First hole band in a continuum model of twisted bilayer WSe₂ at 4.5°

Take a moiré period of 4.2 nm and a mass of 0.43 mₑ, rounded so that a wave p = (h, j), in reciprocal vectors 60° apart, costs 264|p|² = 264(h² + hj + j²) meV. Summing over g = (1, 0), (−1, 1), (0, −1), and with illustrative couplings, one valley's holes see −22 Σ cos(g·r + 90°) in layer 1 and −22 Σ cos(g·r − 90°) in layer 2. Tunnelling out of layer 2 multiplies by −6 Σ exp(iq·r), over q = (−1/3, −1/3), (2/3, −1/3), (−1/3, 2/3). Bloch vector k has p = k + G + K in layer 1 and k + G − K in layer 2, with K = (1/3, 1/3). G is any reciprocal vector. With bands E₁(k) ≤ E₂(k) ≤ …, bound the first one's width W and the gap Δ = min E₂ − max E₁, and test whether the band is topological.

Bounds not marked as approximate are rounded outwards (lower ones down, upper ones up), scaled squared distances up and margins down. Percentages and bounds on W and Δ come from the printed numbers.

The potential is at least −57.2 and the tunnelling at most 18 in norm, so H ≥ 264|p|² − 75.2. Using that on the waves beyond a cutoff, in the Schur complement, gives a lower matrix to set against Ritz's. At Γ and ±K, combine each wave with its turns by 120°, which takes (1, 0) to (−1, 1), and by 240°, weighted by 1, ωᵐ and ω²ᵐ, with ω = exp(2πi/3). H conserves this rotation index m, and the waves with |p|² ≤ 1/3 give these small matrices:

k | m | layer: diagonal entry | size of coupling | lowest level ≤ | with more waves
Γ | 0 | 1: 88 − 22 cos 90° = 88; 2: 88 − 22 cos 90° = 88 | 12 | 76.0 | [75.4, 75.5]
Γ | 1 | 1: 88 − 22 cos 210° ≈ 107.05; 2: 88 − 22 cos 210° ≈ 107.05 | 6 | 101.1 | [98.1, 98.2]
Γ | 2 | 1: 88 − 22 cos 330° ≈ 68.95; 2: 88 − 22 cos 330° ≈ 68.95 | 6 | 63.0 | [61.9, 62.0]
K | 0 | 1: 88 − 22 cos 90° = 88; 2: 0 | 6√3 | −1.2 | [−4.0, −3.9]
K | 1 | 1: 88 − 22 cos 330° ≈ 68.95 | – | 69.0 | [66.8, 66.9]
K | 2 | 1: 88 − 22 cos 210° ≈ 107.05 | – | 107.1 | [104.6, 104.7]

Inversion with the layers swapped gives −K the levels of K, with the same m. In the whole zone |k| ≤ 1/√3, and one lower matrix serves for all levels below 74 if the omitted waves lie higher:

waves | omitted waves at least | upper − lower for E₁ and E₂ at the corners
24 | 264(√(13/3) − 1/√3)² − 75.2 ≈ 522 | up to about 0.19
42 | 264(√(19/3) − 1/√3)² − 75.2 ≈ 918 | up to about 0.00084

The symmetry k → −k, the rotations and a mirror with complex conjugation leave 1/12 of the zone, a triangle with corners Γ = (0, 0), M = (1/2, 0) and K = (1/3, 1/3). Cut it into cells, and let μ ≤ E₁ be the lower matrix's least eigenvalue. For any point c, μ − 264|k − c|² is concave in k, so its least value at the corners bounds the whole cell. With rounded entries, four triangles give E₁ ≥ −4.1:

corners | μ there | c | 264 × squared distance to c | least difference
Γ, M, (1/6, 1/6) | 61.9, 12.4, 16.9 | (0.37, 0.07) | 44.3, 3.4, 8.2 | 8.7
(1/6, 1/6), (1/3, 1/12), K | 16.9, 11.3, −4.0 | (0.33, 0.32) | 19.9, 14.6, 0.1 | −4.1
(1/3, 1/12), (5/12, 1/6), K | 11.3, 1.2, −4.0 | (0.33, 0.32) | 14.6, 4.7, 0.1 | −4.1
(1/3, 1/12), M, (5/12, 1/6) | 11.3, 12.4, 1.2 | (5/12, 1/6) | 5.5, 5.5, 0 | 1.2

From above, freeze each cell's lowest state at its centre. Its energy is convex in k, so the corners prove E₁ ≤ 71.7:

corners | frozen state's energy there
Γ, (1/4, 0), (1/12, 1/12) | 71.7, 30.7, 43.3
(1/12, 1/12), (1/4, 0), (1/6, 1/6) | 42.2, 31.3, 17.8
(1/6, 1/6), M, K | 17.5, 17.0, −3.3
(1/4, 0), M, (1/6, 1/6) | 30.5, 15.0, 19.2

E₂ is bounded from below like E₁, after adding to the lower matrix a large multiple of the projector on the centre's lowest state, which has rank one. Conversely, E₁ ≤ −3.900 at K, E₁ ≥ 61.901 at Γ and E₂ ≤ 23.741 at M, so Δ ≤ −38.160 and W ≥ 65.801. The slack is the distance to that, as a share of it. Now bisect the worst cell repeatedly, each half keeping its parent's bound if that is better. Here the corner values and distances aren't rounded.

triangles, at most | min E₁ ≥ | max E₁ ≤ | min E₂ ≥ | W ≤ | slack | time
4 | −4.0 | 71.7 | 20.0 | 75.7 | 15% | 0.2 s
16 | −3.927 | 61.911 | 23.588 | 65.838 | 0.056% | 0.6 s
64 | −3.927 | 61.911 | 23.739 | 65.838 | 0.056% | 1.1 s

So 65.801 ≤ W ≤ 65.838 and −38.172 ≤ Δ ≤ −38.160 meV. The bands overlap in energy, so these bounds don't show that band 1 is separate, or decide its Chern number.

As the tunnelling varies from its 6 meV, these are the lowest state's m and the least margin by which it lies below the next:

tunnelling | Γ | K | −K
2 | 2, by 3.4 | 0, by 70 | 0, by 70
5 | 2, by 8.5 | 0, by 70 | 0, by 70
12 | 2, by 6.7 | 0, by 73 | 0, by 73
30 | 0, by 13 | 0, by 86 | 0, by 86

So bands 1 and 2 touch at Γ between 12 and 30.